Exactly solvable pieces for the spin-1/2 Heisenberg model on the stacked Cairo pentagonal lattice, J = (1, 3/4, 1/4, 1/2)

Spins 1/2 sit on the infinite stacked Cairo pentagonal lattice (identical layers directly above each other). Its 3D cell has six sites (A1, A2, B1 to B4), and B2(0,−1,0) is B2 shifted by (0,−1,0) cells. Each cell's 16 bonds form four symmetry classes:
class 1, J₁ = 1: A1–B1, A1–B2(0,−1,0), A1–B3, A1–B4, A2–B1(1,0,0), A2–B2, A2–B3, A2–B4(1,1,0) (in a layer, making sheets)
class 2, J₂ = 3/4: B1–B2, B3–B4(1,0,0) (in a layer, making dimers)
class 3, J₃ = 1/4: A1–A1(0,0,1), A2–A2(0,0,1) (between layers, making chains)
class 4, J₄ = 1/2: B1–B1(0,0,1), B2–B2(0,0,1), B3–B3(0,0,1), B4–B4(0,0,1) (between layers, making chains)
H = Σ J Sᵢ·Sⱼ counts each bond once, with ħ = 1. Bound the ground-state energy per site, e.

Decimal bounds are rounded outwards (lower ones down, upper ones up). Gaps and percentages come from the printed numbers.

Let cₖ be the mean of ⟨S·S⟩ over class k. The classes have 4/3, 1/3, 1/3 and 2/3 bonds per site, so e = (4/3)c₁ + (1/4)c₂ + (1/12)c₃ + (1/3)c₄. An operator inequality on a small piece, averaged over its symmetry copies, constrains c₁, c₂, c₃ and c₄ in any state. Minimizing e under such constraints gives a lower bound. A piece's sites are numbered as listed, and a sum of spins shares its letter with its quantum number.

Single bonds allow −3/4 ≤ c₁, c₂, c₃, c₄ ≤ 1/4, so e ≥ −3/2, with the optimum c = (−3/4, −3/4, −3/4, −3/4).

Stars.
(a) On the four-arm star {A1, B1, B3, B4, B2(0,−1,0)}, K = S₂+S₃+S₄+S₅ and T = S₁+K give S₁·K = (1/2)T(T+1) − (1/2)K(K+1) − 3/8, with minimum −3/2 at (K, T) = (2, 3/2) (next −1 at (1, 1/2), then 0 at (0, 1/2)). Its four bonds of class 1 give 4c₁ ≥ −3/2, which the last optimum's −3 violates.
(b) The four-arm star {B1, A1, B2, A2(−1,0,0), B1(0,0,1)} has the levels of (a). Its bonds 1–2, 1–4 (class 1), 1–3 (class 2) and 1–5 (class 4) give 2c₁ + c₂ + c₄ ≥ −3/2, which the last optimum's −3 violates.
(c) On the five-arm star {B1, A1, B2, A2(−1,0,0), B1(0,0,1), B1(0,0,−1)}, K = S₂+…+S₆ and T = S₁+K give S₁·K = (1/2)T(T+1) − (1/2)K(K+1) − 3/8, with minimum −7/4 at (K, T) = (5/2, 2) (next −5/4 at (3/2, 1), then −3/4 at (1/2, 0)). Its bonds 1–2, 1–4 (class 1), 1–3 (class 2) and 1–5, 1–6 (class 4) give 2c₁ + c₂ + 2c₄ ≥ −7/4, which the last optimum's −15/4 violates.
(d) On the six-arm star {A1, B1, B3, B4, A1(0,0,1), A1(0,0,−1), B2(0,−1,0)}, K = S₂+…+S₇ and T = S₁+K give S₁·K = (1/2)T(T+1) − (1/2)K(K+1) − 3/8, with minimum −2 at (K, T) = (3, 5/2) (next −3/2 at (2, 3/2), then −1 at (1, 1/2)). Its bonds 1–2, 1–3, 1–4, 1–7 (class 1) and 1–5, 1–6 (class 3) give 4c₁ + 2c₃ ≥ −2, which the last optimum's −9/2 violates.
By (a), (b), (c) and (d), e = (1/6)(4c₁) + (1/6)(2c₁ + c₂ + c₄) + (1/12)(2c₁ + c₂ + 2c₄) + (1/24)(4c₁ + 2c₃) ≥ −1/4 − 1/4 − 7/48 − 1/12 = −35/48, now at c = (−3/8, −1/2, −1/4, −1/4).

Complete multipartite pieces.
(e) On the square {A1, B1(0,0,1), B1, A1(0,0,1)} (opposite corners first), K = S₁+S₂, L = S₃+S₄ and T = K+L give K·L = (1/2)T(T+1) − (1/2)L(L+1) − (1/2)K(K+1), with minimum −2 at (K, L, T) = (1, 1, 0) (next −1 at (1, 1, 1)). Its bonds 1–3, 2–4 (class 1), 1–4 (class 3) and 2–3 (class 4) give 2c₁ + c₃ + c₄ ≥ −2, which the last optimum's −5/4 satisfies.
They gain nothing, as c = (−3/8, −1/2, −1/4, −1/4) still satisfies both inequalities kept for these pieces. The other is 2c₂ + 2c₄ ≥ −2, from equal weights on the square {B1, B2(0,0,1), B2, B1(0,0,1)} (opposite corners first).

Trial states give upper bounds.
Point the spins in a plane, with A1 at 0°, A2 at 90°, B1 at 135°, B2 at 315°, B3 at 225°, B4 at 225°, and turn them by 180°, 180° and 180° per cell along the three axes. Then c₁ = (1/4)cos 135°, c₂ = (1/4)cos 180°, c₃ = (1/4)cos 180° and c₄ = (1/4)cos 180°, so e ≤ −0.4023.
Put B1, B2, B3 and B4 down and A1 and A2 up, reversing with each step along the third axis. Then 8 of 8, 0 of 2, 2 of 2 and 4 of 4 bonds are antiparallel, so c = (−1/4, 1/4, −1/4, −1/4) and e ≤ −3/8 = −0.375.
On each antiparallel bond of class 1 or 4, with i up and j down, now apply exp(−2iθ SˣᵢSʸⱼ), and write s = sin θ, u = cos θ. These gates commute, and a partner of spin S shortens a site's mean spin by u^(2S). Summing 2S over a site's partners gives m = 4. With g = uᵐ⁻¹, a gated bond's ⟨S·S⟩ is multiplied by gᵢgⱼ + s(gᵢ + gⱼ), and any other's by u^(2S) for each partner that its ends don't share:
  c₁ = −(1/4)u⁶ − (1/2)su³
  c₂ = (1/4)u⁸
  c₃ = −(1/4)u⁸
  c₄ = −(1/4)u⁶ − (1/2)su³
At s = 0.29, c ≈ (−0.3192, 0.1759, −0.1759, −0.3192) and e ≤ −0.5026.

Each row keeps the pieces above it, except in the last column. Gaps run from the exact fractions above to the −0.5026 of the gated state, relative to its magnitude.
pieces added | inequalities kept for these pieces (the strongest for each left side) | e ≥ | gap | e ≥ from these and single bonds
single bonds | 8 | −1.5000 | 198% | −1.5000
stars | 18 | −0.7292 | 45% | −0.7292
complete multipartite pieces | 2 | −0.7292 | 45% | −1.2917
The last column also rests on:
  for complete multipartite pieces, e = (7/6)c₁ + (1/12)(2c₁ + c₃ + c₄) + (1/8)(2c₂ + 2c₄) ≥ −7/8 − 1/6 − 1/4 = −31/24
Of the inequalities kept in all rows together, 14 aren't printed above, as no bound in the table needs them.

So −0.7292 ≤ e ≤ −0.5026. The gated state leaves slack 0.2232 in (a), 0.7183 in (b), 0.6491 in (c) and 0.3714 in (d). Multiplied by 1/6, 1/6, 1/12 and 1/24, that is 16%, 53%, 24% and 7% of the gap of 0.2266. With e ≤ −0.5026, single bonds and the lettered inequalities force −0.375 ≤ c₁ ≤ −0.085.

Varying J₃ alone also uses:
  2c₁ + 2c₃ ≥ −3/2, from equal weights on the four-arm star {A1, B1, B3, A1(0,0,1), A1(0,0,−1)}
The bound is then a broken line:
J₃ | optimal c | e ≥
0 to 5/4 | (−3/8, −1/2, −1/4, −1/4) | −17/24 − (1/12)J₃
5/4 to 2 | (−1/4, −3/4, −1/2, −1/4) | −29/48 − (1/6)J₃